Proving Temple's hypothesis for ¹A′, ³A′ and ³A″ in LiHeH⁴⁺ (triangle with sides R and 3R/2 at 90°, R = 1.25 bohr)

Two electrons move in the continuum around fixed nuclei: Li is a distance R from He and H is 3R/2 from it, at an angle of 90°, where R = 1.25. In atomic units Ĥ = h₁ + h₂ + 1/r₁₂, with h = −∇²/2 − 3/r_Li − 2/r_He − 1/r_H. Energies omit the nuclear repulsion, 6/1.25 + 2/1.875 + 3/2.253 ≈ 7.198. The point group is Cs, with Li at (0.70, 0, 0), He at (−0.42, −0.56, 0) and H at (−1.26, 1.12, 0). In each of the sectors ¹A′ (totally symmetric), ³A′ and ³A″ (transforming like z), the levels are E₀ ≤ E₁ ≤ …, with each multiplet counted once. How much repulsion must a bound on E₁ keep for Temple's inequality to bound E₀?

Bounds are rounded outwards (lower ones and ρ down, upper ones up). Gaps and widths come from the printed numbers, and the gaps are rounded up.

For a normalized ψ of K symmetrized correlated Gaussians, λ = ⟨Ĥ⟩ is an upper bound and r = (Ĥ − λ)ψ is the residual. If λ < ρ ≤ E₁, then (Ĥ − E₀)(Ĥ − ρ) ≥ 0, which gives Temple's E₀ ≥ λ − ‖r‖²/(ρ − λ). Even with half its kinetic energy, h is certified to stay above −12.1. So with T the electrons' kinetic energy and any s > 0, Ĥ + c ≥ (T + s)/2 for c = 24.2 + s/2. Dividing the product by Ĥ + c discounts the residual's short wavelengths, and gives the weighted bound E₀ ≥ λ − μ(ρ + c)/(ρ − λ) for a certified μ ≥ 2⟨r|(T + s)⁻¹|r⟩. Both norms are rounded up far enough to cover the rounding of λ.

The states of h below −1.42 are counted by the eigenvalues above 1 of its Birman–Schwinger kernel. Expanding that in 1518 Sturmians, with a bound on the rest, shows that eigenvalue number 14 is at most 0.955, so there are only 13: 9×a′ + 4×a″. Gaussian orbitals |i⟩ approximate those, and 6×a′ + 2×a″ more, marked °, allow for correlation. Bounds on their residuals prove h ≥ Σ eᵢ|i⟩⟨i| − 1.42(1 − P), where P projects on all 21. These are the main ones used below, with their radius about the centre of charge, their mean inverse distance from each kind of centre (which shows where they sit) and their e:

orbital | √⟨r²⟩ | ⟨1/r_Li⟩ | ⟨1/r_He⟩ | ⟨1/r_H⟩ | e
1a′ | 0.848 | 2.86 | 0.93 | 0.46 | −6.638
2a′ | 1.00 | 1.10 | 2.08 | 0.54 | −4.557
3a′ | 1.45 | 0.76 | 0.76 | 0.86 | −3.082
1a″ | 1.43 | 0.87 | 0.77 | 0.46 | −2.869
4a′ | 1.9 | 0.78 | 0.62 | 0.51 | −2.474
6a′ | 1.8 | 0.74 | 0.79 | 0.50 | −2.092
2a″ | 2.1 | 0.60 | 0.59 | 0.47 | −1.855
7a′ | 2.4 | 0.55 | 0.65 | 0.37 | −1.836
3a″ | 2.3 | 0.51 | 0.52 | 0.47 | −1.720
9a′ | 2.8 | 0.46 | 0.46 | 0.42 | −1.563
4a″ | 3.0 | 0.46 | 0.43 | 0.32 | −1.481
11a′° | 1.7 | 1.70 | 0.95 | 0.63 | −0.930
14a′° | 1.9 | 1.52 | 1.18 | 0.47 | −0.546
15a′° | 2.0 | 1.03 | 1.24 | 0.56 | −0.463

Without repulsion a configuration has its bare energy, the sum of its e. A state with an electron outside P is only known to lie above −6.638 − 1.42 = −8.058, a ceiling on every bound from these orbitals. Bazley's projection restores part of the repulsion: by Cauchy–Schwarz, 1/r₁₂ is at least the operator that is (Q r₁₂ Q)⁻¹ on a set Q of configurations and 0 elsewhere, so that replacement lowers every level. A bound is set either by an eigenvalue of the matrix inside Q or by something left outside. Q starts from the lowest two configurations. Each later step adds the lowest one outside if that holds the bound down, and otherwise the one that gains most at that step. The first few give a certificate: with their bare energies D on a diagonal and a rounded matrix M ≥ Q r₁₂ Q, completing squares in D + M⁻¹ − x leaves as many negative ones as there are eigenvalues below x. That is done with the exact M⁻¹ and shown rounded, without terms under 0.0005, and rounding M and x can leave it a little below the table's row for the same configurations. The conclusions use each table's last row, and not these short certificates. Each table also shows how far below λ the two bounds on E₀ fall with that ρ, rounded up.

¹A′ has 15·16/2 (a′⊗a′) + 6·7/2 (a″⊗a″) = 141 configurations. With K = 256 (55 s), λ = −11.6810736, ‖r‖² = 0.325, s = 5, c = 26.7 and μ = 4.04×10⁻⁶.

added to Q | its bare energy | ρ set by | ρ | ρ − λ | Temple gap | weighted gap
nothing |  | 1a′ 2a′ | −11.195 | 0.4860736 | 0.669 | 0.0001289
(1a′)² | −6.638 − 6.638 = −13.276 | 1a′ 2a′ | −11.195 | 0.4860736 | 0.669 | 0.0001289
1a′ 2a′ | −6.638 − 4.557 = −11.195 | Q's matrix | −10.292 | 1.3890736 | 0.234 | 0.0000478
1a′ 6a′ | −6.638 − 2.092 = −8.730 | Q's matrix | −10.270 | 1.4110736 | 0.231 | 0.0000471
1a′ 11a′° | −6.638 − 0.930 = −7.568 | Q's matrix | −10.250 | 1.4310736 | 0.228 | 0.0000465
1a′ 14a′° | −6.638 − 0.546 = −7.184 | Q's matrix | −10.233 | 1.4480736 | 0.225 | 0.0000460
1a′ 7a′ | −6.638 − 1.836 = −8.474 | Q's matrix | −10.222 | 1.4590736 | 0.223 | 0.0000457
all 141 |  | Q's matrix | −10.151 | 1.5300736 | 0.213 | 0.0000437

Dropping the repulsion already gives ρ > λ. For the first three, with x = −10.271:

rows of M | rows of M⁻¹, to four decimals | diagonal of D + M⁻¹ − x
0.777  −0.201  −0.018 | 1.3489  0.2354  0.0440 | −1.6561
−0.201  1.199  −0.253 | 0.2354  0.8992  0.1216 | −0.0248
−0.018  −0.253  1.905 | 0.0440  0.1216  0.5415 | 2.0825

The quadratic form is about 2.083(v₃ + 0.021v₁ + 0.058v₂)² − 1.657(v₁ − 0.141v₂)² + 0.0008v₂². Outside Q nothing is below 1a′ 3a′ at −9.720, so E₁ ≥ −10.271, against the table's −10.270.

³A′ has 15·14/2 (a′⊗a′) + 6·5/2 (a″⊗a″) = 120 configurations. With K = 256 (56 s), λ = −10.4143130, ‖r‖² = 0.322, s = 5, c = 26.7 and μ = 6.61×10⁻⁶.

added to Q | its bare energy | ρ set by | ρ | ρ − λ | Temple gap | weighted gap
nothing |  | 1a′ 3a′ | −9.720 | 0.6943130 | 0.464 | 0.0001617
1a′ 2a′ | −6.638 − 4.557 = −11.195 | 1a′ 3a′ | −9.720 | 0.6943130 | 0.464 | 0.0001617
1a′ 3a′ | −6.638 − 3.082 = −9.720 | Q's matrix | −9.129 | 1.2853130 | 0.251 | 0.0000904
1a′ 9a′ | −6.638 − 1.563 = −8.201 | Q's matrix | −9.119 | 1.2953130 | 0.249 | 0.0000898
1a′ 15a′° | −6.638 − 0.463 = −7.101 | Q's matrix | −9.113 | 1.3013130 | 0.248 | 0.0000894
3a′ 4a′ | −3.082 − 2.474 = −5.556 | 1a′ 4a′ | −9.112 | 1.3023130 | 0.248 | 0.0000893
1a′ 4a′ | −6.638 − 2.474 = −9.112 | Q's matrix | −9.108 | 1.3063130 | 0.247 | 0.0000891
all 120 |  | Q's matrix | −9.083 | 1.3313130 | 0.242 | 0.0000875

Dropping the repulsion already gives ρ > λ. For the first three, with x = −9.12:

rows of M | rows of M⁻¹, to four decimals | diagonal of D + M⁻¹ − x
1.421  −0.048  −0.021 | 0.7046  0.0214  0.0078 | −1.3704
−0.048  1.693  −0.317 | 0.0214  0.6043  0.0695 | 0.0043
−0.021  −0.317  2.764 | 0.0078  0.0695  0.3698 | 1.2888

The quadratic form is about −1.370(v₁ − 0.016v₂ − 0.006v₃)² + 1.289(v₃ + 0.054v₂)² + 0.0009v₂². Outside Q nothing is below 1a′ 4a′ at −9.112, so E₁ ≥ −9.12, against the table's −9.119.

³A″ has 15·6 (a′⊗a″) = 90 configurations. With K = 256 (82 s), λ = −8.770458, ‖r‖² = 0.590, s = 5, c = 26.7 and μ = 3.37×10⁻⁵.

added to Q | its bare energy | ρ set by | ρ | ρ − λ | Temple gap | weighted gap
nothing |  | 1a′ 2a″ | −8.493 | 0.277458 | 2.13 | 0.002212
1a′ 1a″ | −6.638 − 2.869 = −9.507 | 1a′ 2a″ | −8.493 | 0.277458 | 2.13 | 0.002212
1a′ 2a″ | −6.638 − 1.855 = −8.493 | 1a′ 3a″ | −8.358 | 0.412458 | 1.44 | 0.001499
1a′ 3a″ | −6.638 − 1.720 = −8.358 | 1a′ 4a″ | −8.119 | 0.651458 | 0.906 | 0.000962
1a′ 4a″ | −6.638 − 1.481 = −8.119 | ceiling | −8.058 | 0.712458 | 0.829 | 0.000882

Dropping the repulsion already gives ρ > λ. For the first three, with x = −8.012:

rows of M | rows of M⁻¹, to four decimals | diagonal of D + M⁻¹ − x
1.519  −0.220  0.056 | 0.6688  0.0688  −0.0139 | −0.8262
−0.220  2.123  −0.084 | 0.0688  0.4788  0.0159 | −0.0022
0.056  −0.084  2.283 | −0.0139  0.0159  0.4389 | 0.0929

The quadratic form is about −0.826(v₁ − 0.083v₂ + 0.017v₃)² + 0.0932(v₃ + 0.159v₂)² + 0.0012v₂². Outside Q nothing is below 1a′ 4a″ at −8.119, so E₁ ≥ −8.119.

Below, E₀ is enclosed by λ and the smallest gap. Separate Ritz calculations bound E₁ from above. The width of E₀'s enclosure is given relative to the ionization energy (the ion's ground energy, from a separate trial function, less this level's upper bound: −6.634 + 11.681 = 5.047 for ¹A′, −6.634 + 10.414 = 3.780 for ³A′, −6.634 + 8.770 = 2.136 for ³A″).

sector | leading configurations of E₀ → E₁ (uncertified) | E₀ | width | E₁ | E₁ − E₀
¹A′ | (1a′)² (93%) → 1a′ 2a′ (92%) | [−11.6811173, −11.6810736] | 0.00087% | [−10.151, −10.053] | [1.530, 1.629]
³A′ | 1a′ 2a′ (over 99%) → 1a′ 3a′ (95%) | [−10.4144005, −10.4143130] | 0.0023% | [−9.083, −9.066] | [1.331, 1.349]
³A″ | 1a′ 1a″ (97%) → not identified | [−8.771340, −8.770458] | 0.041% | [−8.058, −7.930] | [0.712, 0.842]

The second Ritz value of ψ's Gaussians, −9.031 in ³A′, is above E₁ and would be a false ρ. The lowest triplet is ³A′, as the same methods give ³A″ ≥ −8.771340.